Frustrating spins 1/2 on an 11-site fragment of the face-centred cubic lattice

All 11 sites have spin s = 1/2. H = Σ J Sᵢ·Sⱼ over 18 bonds:
J = 1 on 1–5, 2–6, 3–5, 4–6, 5–7, 5–11, 6–8, 6–11, 9–11, 10–11
J = x on 1–3, 1–7, 2–4, 2–8, 3–7, 4–8, 5–9, 6–10
As x rises from 0, bound the first point x* at which the ground state's total spin changes.

Bounds are rounded outwards (lower ones down, upper ones up), and the intercepts and slopes of the states' lines are rounded up. Percentages come from the printed bounds.

Write H = A + xB. For x ≤ 0, Lieb–Mattis applies to the sublattices {1,2,3,4,7,8,11} and {5,6,9,10}, of spins 7×1/2 = 7/2 and 4×1/2 = 2, so S = 3/2. Let E be the lowest energy with S = 3/2, and F that of the other 5 sectors. Certified diagonalization (<0.1 s) gives, at x = 0:
S | multiplets | energy ≥ | slope ⟨B⟩ ≤
1/2 | 132 | −3.713 | 1.807
3/2 | 165 | −3.786 | 1.893
5/2 | 110 | −3.603 | 1.583
7/2 | 44 | −2.624 | 1.401
9/2 | 10 | −0.463 | 1.870
The one sector left out has energy ≥ 2.499.

Split B into solvable pieces, with S(…) summing spins:
  0.5 S(1,3,7)² ≥ 0.5×(1/2)×(3/2) = 0.375; likewise S(2,4,8)²
  S₅·S₉ ≥ −(1/2)×(1/2 + 1) = −0.75; likewise S₆·S₁₀
Subtract the squares' s(s+1) terms, 3×0.75 = 2.25. So B ≥ 2×0.375 − 2×0.75 − 2.25 = −3. By Weyl, F ≥ −3.713 − 3x while E's state at x = 0 gives E ≤ −3.785 + 1.893x, so x* ≥ 0.072/4.893 ≥ 0.0147.

E and F are concave, so they lie above their chords and below their states' lines ⟨A⟩ + x⟨B⟩. The spin holds while one of E's lines is under F's chords, and has changed once one of F's lines is under E's chords. A coarse scan first finds the spin changed at x = 0.5, so start there.
x = 0.5: E ≥ −3.103 with line −3.089 − 0.024x, and F ≥ −3.364 (S = 1/2) with line −2.643 − 1.439x.
  −3.785 + 1.893x minus F's chord is −0.072 at 0 and 0.5255 at 0.5, so x* ≥ 0.5×0.072/0.5975 ≥ 0.060.
  −2.643 − 1.439x minus E's chord is 1.143 at 0 and −0.2595 at 0.5, so x* ≤ 0.5×1.143/1.4025 ≤ 0.41.
x = 0.2: E ≥ −3.41 with line −3.782 + 1.864x, and F ≥ −3.356 (S = 1/2) with line −3.707 + 1.761x.
  [0, 0.2] is safe: at worst, at 0.2, −3.409 < −3.356.
  −3.782 + 1.864x minus F's chord is −0.0532 at 0.2 and 0.514 at 0.5, so x* ≥ 0.2 + 0.3×0.0532/0.5672 ≥ 0.22.
  −2.643 − 1.439x minus E's chord is 0.4792 at 0.2 and −0.2595 at 0.5, so x* ≤ 0.2 + 0.3×0.4792/0.7387 ≤ 0.40.
x = 0.3: E ≥ −3.225 with line −3.777 + 1.846x, and F ≥ −3.181 (S = 1/2) with line −3.7 + 1.733x.
  [0.2, 0.3] is safe: at worst, at 0.3, −3.223 < −3.181.
  −3.777 + 1.846x minus F's chord is −0.0422 at 0.3 and 0.51 at 0.5, so x* ≥ 0.3 + 0.2×0.0422/0.5522 ≥ 0.315.
  −2.643 − 1.439x minus E's chord is 0.1503 at 0.3 and −0.2595 at 0.5, so x* ≤ 0.3 + 0.2×0.1503/0.4098 ≤ 0.374.
x = 0.4: E ≥ −3.103 with line −3.11 + 0.022x, and F ≥ −3.222 (S = 1/2) with line −2.668 − 1.382x.
  −3.777 + 1.846x minus F's chord is −0.0422 at 0.3 and 0.1834 at 0.4, so x* ≥ 0.3 + 0.1×0.0422/0.2256 ≥ 0.318.
  −2.668 − 1.382x minus E's chord is 0.1424 at 0.3 and −0.1178 at 0.4, so x* ≤ 0.3 + 0.1×0.1424/0.2602 ≤ 0.355.
x = 0.34: E ≥ −3.1509 with line −3.7752 + 1.8366x, and F ≥ −3.1469 (S = 1/2) with line −3.2399 + 0.2737x.
  [0.3, 0.34] is safe: at worst, at 0.34, −3.150 < −3.147.
  −3.7752 + 1.8366x minus F's chord is −0.003856 at 0.34 and 0.18144 at 0.4, so x* ≥ 0.34 + 0.06×0.003856/0.185296 ≥ 0.3412.
  −2.668 − 1.382x minus E's chord is 0.01302 at 0.34 and −0.1178 at 0.4, so x* ≤ 0.34 + 0.06×0.01302/0.13082 ≤ 0.3460.
x = 0.348: E ≥ −3.1362 with line −3.7746 + 1.8348x, and F ≥ −3.1508 (S = 1/2) with line −2.6789 − 1.3557x.
  −3.7746 + 1.8348x minus F's chord is −0.003868 at 0.34 and 0.0147104 at 0.348, so x* ≥ 0.34 + 0.008×0.003868/0.0185784 ≥ 0.3416.
  −3.2399 + 0.2737x minus E's chord is 0.004058 at 0.34 and −0.0084524 at 0.348, so x* ≤ 0.34 + 0.008×0.004058/0.0125104 ≤ 0.3426.

So 0.3416 ≤ x* ≤ 0.3426. The width is 0.29% of the lower end, and Weyl's bound reached 4.3% of that end. To first order in x, S = 5/2 would cross at (−3.603 + 3.786)/(1.893 − 1.583) ≈ 0.590. Classical spins start to cant near 0.333. Further diagonalization finds a ground state with S = 1/2 at x = 0.344, 0.5, 1, 1.5, 2, 3, 5 and 10.